The best order of 7 unequal parallel dipoles in a linear harmonic trap

7 classical particles move on the x axis: 1 of kind A (moment q = 1, trap energy 0.5x²), 2 of kind B (moment q = 1, trap energy 0.5x² − 0.1x), 3 of kind C (moment q = 1, trap energy 0.5x² − 0.2x) and 1 of kind D (moment q = 3, trap energy 1.5x² − 0.3x). A pair at distance r adds qq′/r³. Find the order in the ground state, and enclose its energy E₀.

Bounds, including the cost of other orders, are rounded outwards (lower ones down, upper ones up), and the closest rival's energy down and its slack up. Percentages come from the printed bounds.

In a fixed order each pair energy is convex in x′ − x, so it lies above its tangent at trial positions, a constant force 3qq′/r⁴. The particles then decouple. With G the net force on one from the others and the linear term, minimizing kx²/2 − Gx, where k = q, gives E ≥ E_trial − Σ (kx − G)²/(2k) for that whole order. Take ABBDCCC at −2.972, −1.941, −1.019, 0.121, 1.265, 2.187, 3.215. For each later particle, a row gives the distance, the pair energy and the force on that particle.
A₁ | 1.031, 0.91248, 2.65513 | 1.953, 0.13424, 0.20621 | 3.093, 0.10139, 0.09834 | 4.237, 0.01315, 0.00931 | 5.159, 0.00728, 0.00424 | 6.187, 0.00422, 0.00205
B₂ | 0.922, 1.27587, 4.15143 | 2.062, 0.34218, 0.49784 | 3.206, 0.03035, 0.0284 | 4.128, 0.01422, 0.01033 | 5.156, 0.0073, 0.00424
B₃ | 1.14, 2.02491, 5.32872 | 2.284, 0.08393, 0.11024 | 3.206, 0.03035, 0.0284 | 4.234, 0.01317, 0.00934
D₄ | 1.144, 2.00375, 5.25458 | 2.066, 0.3402, 0.49399 | 3.094, 0.10129, 0.09821
C₅ | 0.922, 1.27587, 4.15143 | 1.95, 0.13486, 0.20748
C₆ | 1.028, 0.92049, 2.68626
particle | G | kx | slack
A₁ | −2.97528 | −2.972 | 5.4×10⁻⁶
B₂ | −1.93711 | −1.941 | 7.6×10⁻⁶
B₃ | −1.01906 | −1.019 | 1.8×10⁻⁹
D₄ | 0.37812 | 0.363 | 3.8×10⁻⁵
C₅ | 1.24362 | 1.265 | 0.00023
C₆ | 2.20213 | 2.187 | 0.00011
C₇ | 3.20758 | 3.215 | 2.8×10⁻⁵
The rows' pair energies sum to 1.17276 + 1.66992 + 2.15236 + 2.44524 + 1.41073 + 0.92049, and the trap adds 14.12728. The minimum for ABBDCCC is therefore in [23.8983, 23.8988].

trial for ABBDCCC | lower | upper | gap/E₀
equal spacing 1 from −2.9, matched to the equilibrium | −4 | 25 | 121%
equilibrium rounded to 0.1 | 21.3 | 24.0 | 11%
equilibrium rounded to 0.01 | 23.850 | 23.900 | 0.21%
equilibrium rounded to 0.001 | 23.89836 | 23.89879 | 0.0018%

The closest rival, BABDCCC, taken at −2.965, −1.942, −1.02, 0.121, 1.264, 2.187, 3.214, has the unbalanced forces 0.001, −0.01, 0.023, −0.022, 0.016, −0.013, 0.004, so it can't go below its energy less its slack, 24.001 − 0.001 = 24. Certifying all 420 orders at their equilibria, in interval arithmetic, took 0.6 s. The table has the lowest 14 and the highest two.
rank | order | spacings | E, at least
1 | ABBDCCC | 1.03, 0.92, 1.14, 1.14, 0.92, 1.03 | 23.89877
2 | BABDCCC | 1.02, 0.92, 1.14, 1.14, 0.92, 1.03 | 24.001
3 | BBADCCC | 1.02, 0.92, 1.14, 1.14, 0.92, 1.03 | 24.093
4 | ABCDBCC | 1.03, 0.92, 1.14, 1.14, 0.92, 1.03 | 24.126
5 | ACBDBCC | 1.03, 0.92, 1.14, 1.14, 0.92, 1.03 | 24.218
6 | ABCDCBC | 1.03, 0.92, 1.14, 1.14, 0.92, 1.03 | 24.218
7 | BACDBCC | 1.02, 0.92, 1.14, 1.14, 0.92, 1.03 | 24.229
8 | ABDBCCC | 1.05, 1.21, 1.11, 0.87, 0.91, 1.02 | 24.268
9 | ACBDCBC | 1.03, 0.92, 1.14, 1.14, 0.92, 1.03 | 24.310
10 | ABCDCCB | 1.03, 0.92, 1.14, 1.14, 0.92, 1.02 | 24.321
11 | BACDCBC | 1.02, 0.92, 1.14, 1.14, 0.92, 1.03 | 24.321
12 | ABDCBCC | 1.05, 1.21, 1.11, 0.87, 0.91, 1.02 | 24.355
13 | BADBCCC | 1.04, 1.21, 1.11, 0.87, 0.91, 1.02 | 24.373
14 | BCADBCC | 1.02, 0.91, 1.14, 1.14, 0.92, 1.03 | 24.413
419 | CCCBABD | 0.99, 0.88, 0.83, 0.82, 0.83, 1.12 | 29.25
420 | CCCBBAD | 0.99, 0.88, 0.83, 0.82, 0.83, 1.12 | 29.34
The first equilibrium's energy is at most 23.89878. So 23.89877 ≤ E₀ ≤ 23.89878, and the ground state is ABBDCCC. Any other order costs at least 0.10 more, about 0.42% of E₀.